10 repelling beads joined by 18 springs into a wheel with 9 spokes

Classical beads a to j move in three dimensions. Each of the springs ab, ac, aj, bc, bd, be, bf, bg, bh, bi, bj, cd, de, ef, fg, gh, hi, ij has the energy r²/2, and each of the 45 pairs of beads adds 1/r, r being their distance. Springs can cross. Enclose the lowest energy E₀.

Bounds are rounded outwards (lower ones down, upper ones up), the best c down, and energies in other dimensions up. Unless stated otherwise, gaps come from the printed bounds.

For any w > 0, 1/r ≥ m(w) − wr²/2 with m = (3/2)w^(1/3), and equality at w = 1/r³. Giving each pair a weight w leaves Σ m(w) plus a quadratic form in the positions, with the matrix Ω = L − L(w), where L is the springs' graph Laplacian and L(w) that of the weights. So Ω ⪰ 0 proves E₀ ≥ Σ m(w).

Equal weights. The degrees are 3, 9, 3, 3, 3, 3, 3, 3, 3, 3, and det(λ − L) = λ(λ − 4)²(λ − 10)(λ³ − 9λ² + 24λ − 19)². Its lowest nonzero root, 1.4679, must cover the eigenvalue 10w of L(w), so w = 0.1467 (rounded down) and E₀ ≥ 35.59.

Paths. There are 18, 27 pairs at graph distances D = 1, 2. Try w = c/D³. By Cauchy–Schwarz a pair's r² is at most D times the sum of r² along a shortest path, so it loads each spring there by c/D², shared equally among such paths. The loads, divided by c, are
ab bc bd be bf bg bh bi bj: 1 + 5/4 = 2.25
ac aj cd de ef fg gh hi ij: 1 + 1/4 = 1.25
Loads up to 1 keep Ω ⪰ 0, so c ≈ 0.4444. The unrounded c gives m ≈ 1.1447, 0.5724 and E₀ ≥ 36.05. Testing Ω directly allows c = 0.5791, for 39.38.

Free weights. E is convex in the Gram matrix of the beads, so its minimum in 9 dimensions is easy to find, and its unrounded distances give the best w, here rounded down.
pairs | D | r | w | m | r in 3D
ab bc bd be bf bg bh bi bj | 1 | 1.385 | 0.376 | 1.0826 | 1.39–1.40
ac aj cd de ef fg gh hi ij | 1 | 1.045 | 0.876 | 1.4352 | 1.03–1.04
ad ai ce cj df eg fh gi hj | 2 | 1.880 | 0.15 | 0.7970 | 1.82–1.92
ae ah cf ci dg dj eh fi gj | 2 | 2.399 | 0.0724 | 0.6252 | 2.33–2.50
af ag cg ch dh di ei ej fj | 2 | 2.623 | 0.0554 | 0.5718 | 2.57–2.76
Ω has the diagonal 0.316, 5.616, 0.316, 0.316, 0.316, 0.316, 0.316, 0.316, 0.316, 0.316, and exact elimination finds only the positive pivots 0.316, 4.39, 0.1, 0.04, 0.02, 0.02, 0.02, 0.008, 0.007. So E₀ ≥ 40.606. Weights of 14 digits (<0.01 s) give 40.625, and with the best of 150 descents in 3D,
40.625 ≤ E₀ ≤ 40.645.

Relative to the upper bound, the gap is 12% with equal weights, 11% with paths, 3.1% with the best c and 0.049% with free weights. The relaxed optimum spans 4 dimensions (numerically), with Σx² = 7.89, 7.89, 0.738, 0.738 along its principal axes. The trial has Σx² = 8.17, 8.17, 1.14. Of the gap, from unrounded values, 27.7% is the quadratic form Ω, and the tangents lose 72.3%, led by the rows of af (25.7%), ae (20.7%) and ad (13.9%). The best energies found in 1D (53.927) and in 2D (40.727) obey the same bound.